Do 4dσ and 4fσ cross in OB¹²⁺?

An electron in ℝ³ has H = −½Δ − 8/r_A − 5/r_B in atomic units, with A and B fixed R apart. In ξ = (r_A+r_B)/R and η = (r_B−r_A)/R, the level 4dσ has axial angular momentum m = 0, one node in ξ and 2 nodes in η, and 4fσ has m = 0, no node in ξ and 3 nodes in η (the names are those of the united atom). Are their energies E(R) ever equal?

Bounds are rounded outwards (lower ones down, upper ones up). The column "apart by at least" and the percentage come from the printed bounds.

4dσ starts from charge 13's 4d as −169/32 − (169/84)R². 2sσ, 3pσ and 4dσ never cross, so at large R they end at −8 (n = 2 on A), −32/9 (n = 3 on A) and −25/8 (n = 2 on B), 4dσ with parabolic numbers n₁ = 1, n₂ = 0. There it is about −25/8 − 8/R + 24/(5R²).
4fσ starts from charge 13's 4f as −169/32 − 0.6706R². 1sσ, 2pσ, 3dσ and 4fσ never cross, so at large R they end at −32 (n = 1 on A), −25/2 (n = 1 on B), −8 (n = 2 on A) and −32/9 (n = 3 on A), 4fσ with parabolic numbers n₁ = 0, n₂ = 2. There it is about −32/9 − 5/R − 45/(8R²).
These series put 4dσ lower at small R and 4fσ lower at large R.

With E = −2p²/R², 2r_Ar_B(H−E) is the sum of X = −∂(ξ²−1)∂ + p²(ξ²−1) − 13Rξ on ξ > 1 and Y = −∂(1−η²)∂ + p²(1−η²) − 3Rη on |η| < 1. 4dσ pairs X's second eigenvalue α with Y's third β, and 4fσ the lowest with the fourth. As α + β grows with p and vanishes at the level, a level is above a trial energy exactly when its α + β > 0 there. On Laguerre and Legendre series, X and Y are diagonal plus a sum of squares. Dropping the squares beyond a cut gives exact floors under α and β, and zeroing the coefficients beyond it gives ceilings.
At R = 0.8 and p = 1.4, 4dσ has α ≤ −7.6 and β ≤ 7.1, so α + β ≤ −0.5; 4fσ has α ≥ −12.6 and β ≥ 13.0, so α + β ≥ 0.4. So 4dσ < −2(1.4/0.8)² < 4fσ.
At R = 1.3 and p = 2.4, 4dσ has α ≥ −8 and β ≥ 9, so α + β ≥ 1; 4fσ has α ≤ −15.5 and β ≤ 15.1, so α + β ≤ −0.4. So 4fσ < −2(2.4/1.3)² < 4dσ.
Hence they cross between 0.8 and 1.3. At 1.3, cuts at N Laguerre and L Legendre terms give:
N | L | 4fσ | 4dσ | apart by at least | time
3 | 5 | [−8.64, −7.02] | [−6.45, −6.34] | 0.57 | 20 ms
3 | 7 | [−7.180, −7.162] | [−6.365, −6.349] | 0.797 | 10 ms

Bisecting [0.8, 1.3], with cuts that enclose each level to 1/30 of their difference before rounding:
R | 4dσ | 4fσ | lower | N, L (each the larger of the two levels')
1 | [−6.51, −6.50] | [−6.33, −6.31] | 4dσ | 4, 7
1.2 | [−6.43, −6.41] | [−6.91, −6.89] | 4fσ | 4, 7
1.1 | [−6.47, −6.46] | [−6.61, −6.60] | 4fσ | 4, 8
1.05 | [−6.490, −6.488] | [−6.459, −6.458] | 4dσ | 4, 8
1.08 | [−6.479, −6.477] | [−6.545, −6.544] | 4fσ | 4, 8
1.06 | [−6.4856, −6.4855] | [−6.4868, −6.4867] | 4fσ | 5, 9
1.055 | [−6.488, −6.487] | [−6.473, −6.472] | 4dσ | 4, 8
1.058 | [−6.4864, −6.4862] | [−6.4811, −6.4810] | 4dσ | 4, 8
A crossing lies in [1.058, 1.06], a range of 0.19%. The product RE falls as R grows, by the virial theorem, so the energy there is between 1.06×(−6.4856)/1.058 ≥ −6.498 and 1.058×(−6.4862)/1.06 ≤ −6.473, using long cuts for 4dσ's floor at 1.06 and its ceiling at 1.058.

There, uncertified, 4dσ has kinetic energy 6.11, ⟨ξ⟩ = 1.83 and ⟨η⟩ = −0.08 in its eigenfunctions of X and Y, and 4fσ has 9.53, 1.65 and −0.06, so the slopes differ by 3.42/1.06 ≈ 3.2. Both have m = 0, yet the non-crossing rule fails, because α is a further conserved quantity: about −7.96 for 4dσ and −13.9 for 4fσ.

Since RE falls, on a stretch [x, y] the difference 4dσ − 4fσ is at least (y × 4dσ's floor at y − x × 4fσ's ceiling at x)/y:
on [2.06, 2.5], (2.06×7.7 − 2.5×5.5)/2.5 ≥ 0.844;
on [1.76, 2.06], (1.76×7.7 − 2.06×5.8)/2.06 ≥ 0.778;
on [1.46, 1.76], (1.46×7.5 − 1.76×6.1)/1.76 ≥ 0.121;
on [1.32, 1.46], (1.32×7.2 − 1.46×6.3)/1.46 ≥ 0.209;
on [1.3, 1.32], (1.3×7.16 − 1.32×6.35)/1.32 ≥ 0.701.
That excludes a crossing from 1.3 to 2.5.